Spin conditions in density-matrix bounds: CrO₂, (8e, 9o)

The model geometry, chosen for the triplet, is C2v, with these bond lengths in Å: each Cr–O 1.58. Angle: O1–Cr–O2 121°. H is the Coulomb Hamiltonian of 8 electrons in the 9 natural orbitals of a CASSCF/cc-pVDZ solution, averaged equally over ³B₁ and ¹A₁, with 16 inner orbitals (8 a₁, 3 b₁, 5 b₂) kept full. This finite model is defined by its integrals in double precision, and its lower bounds say nothing about the continuum.

Orbitals (C2v labels; main atomic weights; outer means beyond the valence shells):
1 (a₂): π(Cr–O); O 2p 68%, Cr 3d 32%
2 (a₁): σ(Cr–O); O 2p 67%, Cr 3d 31%
3 (b₂): σ(Cr–O); O 2p 61%, Cr 3d 37%
4 (a₁), 5 (b₁): Cr 3d
6 (b₂): σ*(Cr–O); Cr 3d 52%, O 2p 39%
7 (a₁): σ*(Cr–O); Cr 3d 58%, O 2p 33%
8 (a₂): π*(Cr–O); Cr 3d 66%, O 2p 32%
9 (a₁): outer Cr d

The determinant Φ with occupations |222110000⟩ and unpaired spins up lies at −1192.8574 hartree. E is H's lowest triplet eigenvalue, in millihartree (mEh) from there, and −E will be called the correlation energy. How much does each way of imposing the spin tighten the lower bound, and can the bounds order the triplet and the singlet of this H?

Energy bounds are rounded outwards (lower ones down, upper ones up). The gaps and percentages that follow come from the printed numbers.

⟨H⟩ is linear in the one- and two-electron density matrices (the moments), so its minimum under conditions that every state obeys is a lower bound, here certified in interval arithmetic. The minimizing moments are called the optimum. With annihilators a, occupations n = a†a and their total N, ⟨B†B⟩ ≥ 0 for any linear combination B of monomials aa (D), a†a† (Q) or a†a (G). For aaa (T1) or a†aa (T2), the three-electron terms cancel in ⟨B†B + BB†⟩ ≥ 0. T2′ is ⟨B†B + CC†⟩ ≥ 0, where C is of type a†aa and B adds single annihilators to it.

Full CI (1,904 ³B₁ functions) gives a state Ψ with the leading weights |222110000⟩ 0.844, |211111100⟩ 0.027, |112110110⟩ 0.018, |121111010⟩ 0.017, |220112000⟩ 0.013, |212110100⟩ 0.011 and occupations 1.925, 1.895, 1.892, 0.994, 0.999, 0.111, 0.101, 0.077, 0.006. Ψ proves E ≤ −188.497 and is numerically exact, so a lower bound's gap to that is its own slack. The lowest singlet (¹A₁, led by |222200000⟩ 0.774, |222020000⟩ 0.094) is at most −156.119, the lowest quintet (⁵A₁, led by |221110010⟩ 0.797, |211110110⟩ 0.045) is at most −10.9 and the lowest septet (⁷B₂, led by |211111010⟩ 0.848, |201111110⟩ 0.076) is at most 182.3.

With only ⟨X(N − 8)⟩ = 0, for X = 1 or a†a, every spin is admitted. ⟨X(S_z − 1)⟩ = 0 admits every S ≥ 1. ⟨S²⟩ = 2 on spin-averaged moments admits mixtures, such as 2/3 singlet and 1/3 quintet (2/3×0 + 1/3×6 = 2). Those trial states give 2/3×(−156.119) + 1/3×(−10.9) ≈ −107.7, which is above E, so this mixture does no harm. One can also fix ⟨S²⟩ together with any S_z of the triplet. In the top component, S_z = 1, which is Ψ's and has 5 ↑ and 3 ↓ electrons, ⟨S₋S₊⟩ = 2 − 1×2 = 0, so ⟨XS₊⟩ = 0 as well.

Lower bounds on E, with gaps over the correlation energy (– was not run):
imposed | moments | DQG | DQG+T1 | DQG+T1+T2′ | seconds | ⟨S²⟩ at DQG
no spin | 498 | −222.4 (18%) | −211.8 (12%) | −193.70 (2.8%) | 0.6/1.4/7.6 | 1.91
S², averaged | 498 | −222.3 (18%) | −209.6 (11%) | −193.70 (2.8%) | 0.4/1.3/6.5 | 2.00
S_z = 1 alone | 1,279 | −206.09 (9.3%) | −199.33 (5.7%) | – | 2.9/6.1 | 2.03
S², S_z = 0 | 1,279 | −220.6 (17%) | −207.26 (10%) | – | 2.6/6.0 | 2.00
S², S_z = 1, S₊ | 1,279 | −205.22 (8.9%) | −199.06 (5.6%) | −190.431 (1.0%) | 2.7/6.6/49 | 2.00

The top component closes 51% of the averaged DQG gap. In a true triplet, the projection theorem gives that component's n↑, n↓ = n/2 ± 1/2 ⟨s·S⟩ for an orbital with occupation n and spin s. At the DQG optima (uncertified):
orbital | n↑, n↓ in Ψ | top component | averaged n | averaged ⟨s·S⟩ | implied n↑, n↓
1 | 0.962, 0.962 | 0.954, 0.954 | 1.902 | −0.005 | 0.949, 0.954
2 | 0.949, 0.947 | 0.940, 0.938 | 1.877 | 0.004 | 0.941, 0.937
3 | 0.948, 0.944 | 0.938, 0.935 | 1.868 | 0.019 | 0.944, 0.925
4 | 0.983, 0.011 | 0.977, 0.015 | 1.002 | 0.975 | 0.989, 0.014
5 | 0.989, 0.010 | 0.977, 0.014 | 0.979 | 0.994 | 0.987, −0.008
6 | 0.061, 0.050 | 0.069, 0.057 | 0.131 | −0.005 | 0.063, 0.068
7 | 0.058, 0.044 | 0.067, 0.050 | 0.127 | 0.024 | 0.076, 0.052
8 | 0.045, 0.032 | 0.070, 0.037 | 0.106 | −0.003 | 0.052, 0.055
9 | 0.006, 0.000 | 0.008, 0.000 | 0.008 | −0.003 | 0.003, 0.006
No triplet has n₅↓ = −0.008.

With S_z = 1 alone, the DQG optimum breaks ⟨XS₊⟩ = 0 for X = a†₅↓a₅↑.
term of XS₊ | Ψ | that optimum
a†₁↑a†₅↓a₅↑a₁↓ | −0.003 | −0.003
a†₂↑a†₅↓a₅↑a₂↓ | −0.004 | −0.006
a†₃↑a†₅↓a₅↑a₃↓ | −0.004 | −0.007
a†₄↑a†₅↓a₅↑a₄↓ | 0.007 | 0.014
n₅↓ − n₅↑n₅↓ | 0.008 | 0.020
a†₅↓a†₆↑a₆↓a₅↑ | −0.002 | 0.001
a†₅↓a†₇↑a₇↓a₅↑ | −0.002 | −0.001
a†₅↓a†₈↑a₈↓a₅↑ | 0.000 | 0.001
a†₅↓a†₉↑a₉↓a₅↑ | 0.000 | 0.000
sum | 0.000 | 0.019

Even in the top component, the DQG optimum violates T1, for example on orbitals 3 [σ(Cr–O)] and 6, 7 [σ*(Cr–O)]. Take B₁ = a₇↓a₇↑a₃↓ and B₂ = a₆↓a₆↑a₃↓ (braces are anticommutators).
rounded mean of | Ψ | DQG
{B₁†, B₁} = n₃↓n₇↑n₇↓ + (1−n₃↓)(1−n₇↑)(1−n₇↓) = 1 − n₃↓ − n₇↑ − n₇↓ + n₃↓n₇↑ + n₃↓n₇↓ + n₇↑n₇↓ | 0.042 | 0.046
{B₂†, B₂} = n₃↓n₆↑n₆↓ + (1−n₃↓)(1−n₆↑)(1−n₆↓) | 0.011 | 0.002
{B₁†, B₂} = [n₃↓ + (1−n₃↓)]a†₇↑a†₇↓a₆↓a₆↑ = a†₇↑a†₇↓a₆↓a₆↑ | 0.015 | 0.020
In the last column the cross term's size exceeds the Cauchy–Schwarz limit √(0.046×0.002) = 0.010. For B = B₁ − 2B₂, ⟨B†B + BB†⟩ = 0.046 + 4×0.002 − 4×0.020 = −0.026, against 0.026 in Ψ. Alone, this 2×2 block gives E ≥ −205.16, closing 0.4% of the gap.

There too, the DQG optimum violates T2, for example on orbitals 2, 3 [σ(Cr–O)], 5 [Cr 3d] and 6, 7 [σ*(Cr–O)]. Take B₁ = a†₆↓a₅↑a₂↑, B₂ = a†₇↓a₅↑a₃↑ and B₃ = a†₂↓a₆↑a₅↑.
rounded mean of | Ψ | DQG
{B₁†, B₁} = n₂↑n₅↑(1−n₆↓) + (1−n₂↑)(1−n₅↑)n₆↓ = n₆↓ + n₂↑n₅↑ − n₂↑n₆↓ − n₅↑n₆↓ | 0.905 | 0.899
{B₂†, B₂} = n₃↑n₅↑(1−n₇↓) + (1−n₃↑)(1−n₅↑)n₇↓ | 0.909 | 0.890
{B₃†, B₃} = (1−n₂↓)n₅↑n₆↑ + n₂↓(1−n₅↑)(1−n₆↑) | 0.018 | 0.007
{B₁†, B₂} = −[n₅↑ + (1−n₅↑)]a†₂↑a†₇↓a₆↓a₃↑ = −a†₂↑a†₇↓a₆↓a₃↑ | −0.012 | −0.013
{B₁†, B₃} = [n₅↑ + (1−n₅↑)]a†₂↑a†₂↓a₆↓a₆↑ = a†₂↑a†₂↓a₆↓a₆↑ | −0.065 | −0.073
{B₂†, B₃} = −[n₅↑ + (1−n₅↑)]a†₂↓a†₃↑a₇↓a₆↑ = −a†₂↓a†₃↑a₇↓a₆↑ | 0.088 | 0.083
For B = B₁ − B₂ + 9B₃, the last column gives ⟨B†B + BB†⟩ = 0.899 + 0.890 + 81×0.007 + 2×0.013 − 18×0.073 − 18×0.083 = −0.426, against 0.542 in Ψ. Alone, this 3×3 block gives E ≥ −205.19, closing 0.2% of the gap.

With averaged moments, the DQG optimum violates T1, for example on orbitals 2 [σ(Cr–O)] and 6, 7 [σ*(Cr–O)]. Take B₁ = a₆↓a₆↑a₂↑ and B₂ = a₇↓a₇↑a₂↑.
rounded mean of | averaged Ψ | DQG
{B₁†, B₁} = n₂↑n₆↑n₆↓ + (1−n₂↑)(1−n₆↑)(1−n₆↓) = 1 − n₂↑ − n₆↑ − n₆↓ + n₂↑n₆↑ + n₂↑n₆↓ + n₆↑n₆↓ | 0.042 | 0.050
{B₂†, B₂} = n₂↑n₇↑n₇↓ + (1−n₂↑)(1−n₇↑)(1−n₇↓) | 0.011 | 0.005
{B₁†, B₂} = [n₂↑ + (1−n₂↑)]a†₆↑a†₆↓a₇↓a₇↑ = a†₆↑a†₆↓a₇↓a₇↑ | 0.015 | 0.028
In the last column the cross term's size exceeds the Cauchy–Schwarz limit √(0.050×0.005) = 0.016. For B = B₁ − 2B₂, ⟨B†B + BB†⟩ = 0.050 + 4×0.005 − 4×0.028 = −0.042, against 0.026 in the averaged Ψ.

The singlet is bounded with averaged moments and ⟨S²⟩ = 0. With the top component's bounds and the two trial energies, that encloses its height above the triplet.
conditions | singlet ≥ | at least | at most
DQG | −183.3 | −183.3 − (−188.497) = 5.197 | −156.119 − (−205.22) = 49.101
DQG+T1 | −172.12 | −172.12 − (−188.497) = 16.377 | −156.119 − (−199.06) = 42.941
DQG+T1+T2′ | −158.94 | −158.94 − (−188.497) = 29.557 | −156.119 − (−190.431) = 34.312
DQG proves that the triplet is the lower of the two in these orbitals, and the last rung pins the splitting to a width of 4.755, or 15% of the trial energies' difference.